Bose–Hubbard model on the lattice of corner-sharing octahedra at filling 2/3

Each site of the infinite lattice of corner-sharing octahedra (the anion sites of a cubic perovskite) holds any number of bosons, n = b†b. A site has 8 neighbours.
H = −Σ_⟨ij⟩ K_ij + Σ u_i, with K_ij = b_i†b_j + h.c. and u = 20n(n − 1).
Bound e, the lowest energy per site at mean density ⟨n⟩ = 2/3.

Bounds and percentage ranges are rounded outwards (lower ends down, upper ends up). Gaps and other percentages come from the printed numbers.

Anderson's bound writes H as a sum of overlapping cluster Hamiltonians h, each at least its lowest level. A chemical potential handles the density: replacing u by v = u − 2.39n shifts e by −239/150. Each h conserves N = Σ n, so small N can be diagonalized (levels at or near the minimum are rounded down, to certified floors). For the tail of large N, h is bounded by a sum of one-site floors, since ±K_ij ≤ n_i + n_j.
A bond has h = −K₁₂ + (1/8)(v₁ + v₂). On |1, 1⟩, |2, 0⟩ (symmetrized) it is [−0.5975, −2; −2, 4.4025]. For N = 0…2 the lowest levels are 0, −1.2988, −1.2991. For whole n the floor is 2.5n² − 3.79875n ≥ 3n − 4.29875 on each end, so h ≥ 3N − 8.5975, which is at least 0.4025 from N = 3 on. So e ≥ 239/150 + 4 × (−1.2991) ≥ −3.604.

For the star of bonds around a site, let h be 0.52u − 0.74n at the centre, plus the mean of 0.48u − 0.71n − 4K over its 8 neighbours. For N = 0…9 the lowest levels are 0, −1.866, −2.575, −3.066, −3.409, −3.624, −3.7153, −3.669, −3.446, −2.918, and none is below −1.461 from there to N = 12. For whole n the floor is 10.4n² − 15.14n ≥ 2n − 6.74 on the centre and 1.2n² − 1.78875n ≥ 2n − 2.7775 on each of 8 tips, so h ≥ 2N − 28.96, which is at least −2.96 from N = 13 on. The stars add up to H with u replaced by u − 1.45n, so e ≥ 29/30 − 3.7153 ≥ −2.749.

Trial states bound e from above. The best Gutzwiller product of one-site states that was found has probabilities P(0), P(1), … ≈ 0.351, 0.632, 0.017, <0.001, … with |⟨b⟩| = 0.62. From its unrounded amplitudes, on-site energy 0.7024 and hopping −3.0828 give e ≤ −2.380. Products of clusters of 2 sites, holding 1/8 of the bonds, give −2.392. Those of 3 sites, holding 1/4 of the bonds, give −2.406. Those of 4 sites, holding 5/16 of the bonds, give −2.414.

In the table, a cluster's bonds first have equal weights within a class, each with its share of its ends. Then each u, n and bond gets its own weight. The chemical potential is optimized for every entry. Sectors up to the listed N are certified one by one, on symmetric states, which hold the lowest level by Perron–Frobenius. A star's rim is the bonds among its tips. Gaps from the reweighted bounds to −2.414 are relative to T = 3.11, the size of the hopping energy in the cluster product.
clusters | sites | N ≤ | states in the largest sector | e ≥ (equal) | e ≥ (reweighted) | gap | seconds
bonds | 2 | 24 | 13 | −3.603 | −3.603 | 38% | 0.05
triangles | 3 | 5 | 5 | −3.511 | −3.511 | 35% | 0.03
two triangles on one bond | 4 | 7 | 40 | −3.082 | −3.080 | 21% | 0.08
stars | 9 | 13 | 347 | −2.750 | −2.749 | 11% | 0.3
stars with their rims | 9 | 13 | 4115 | −2.820 | −2.747 | 11% | 1

Once averaged over the lattice's symmetries, a state has the same ⟨n⟩, ⟨u⟩ and ⟨K⟩ throughout each class, and reweighting exploits that. The optimum of the equally weighted stars with their rims has these uncertified averages:
part | averages | its best share of the class's u or K
α: 1 site of degree 8 | ⟨n⟩ = 0.67, ⟨u⟩ = 0.705 | 0.48
β: 8 sites of degree 3 | ⟨n⟩ = 0.67, ⟨u⟩ = 0.689 | 0.52
8 bonds α–β | ⟨K⟩ = 0.84 | 0.93
8 bonds β–β | ⟨K⟩ = 0.92 | 0.07
After reweighting, ⟨u⟩ = 0.676 on sites and ⟨K⟩ = 0.86 on bonds. Leaving the weights of n, of u or of the bonds unoptimized gives −2.751, −2.797 or −2.820. With all weights free, also making equivalent sites agree on every P(n) up to n = 4 adds nothing visible. At the reweighted optimum (−2.747) the 9-site cluster has N = 6, and P(n) ≈ 0.350, 0.633, 0.017, <0.001, … on a site of degree 8, against 0.351, 0.632, 0.017, <0.001, … in the cluster product. Thus −2.747 ≤ e ≤ −2.414, and the Gutzwiller bound is too high by 1.0% to 12% of T.

With the hopping scaled by s, using reweighted stars with their rims:
s | e ≥ | Gutzwiller e ≤ | its largest |⟨b⟩|
1/4 | −0.553 | −0.476 | 0.50
1/2 | −1.198 | −1.024 | 0.54
3/4 | −1.931 | −1.656 | 0.58
5/4 | −3.639 | −3.195 | 0.66
3/2 | −4.600 | −4.093 | 0.68
2 | −6.684 | −6.082 | 0.72
As e is concave in s, the true hopping energy at s = 1 is at least (−6.684 + 2.414)/1 = −4.27 and at most (−2.414 + 0.553)/0.75 < −2.481.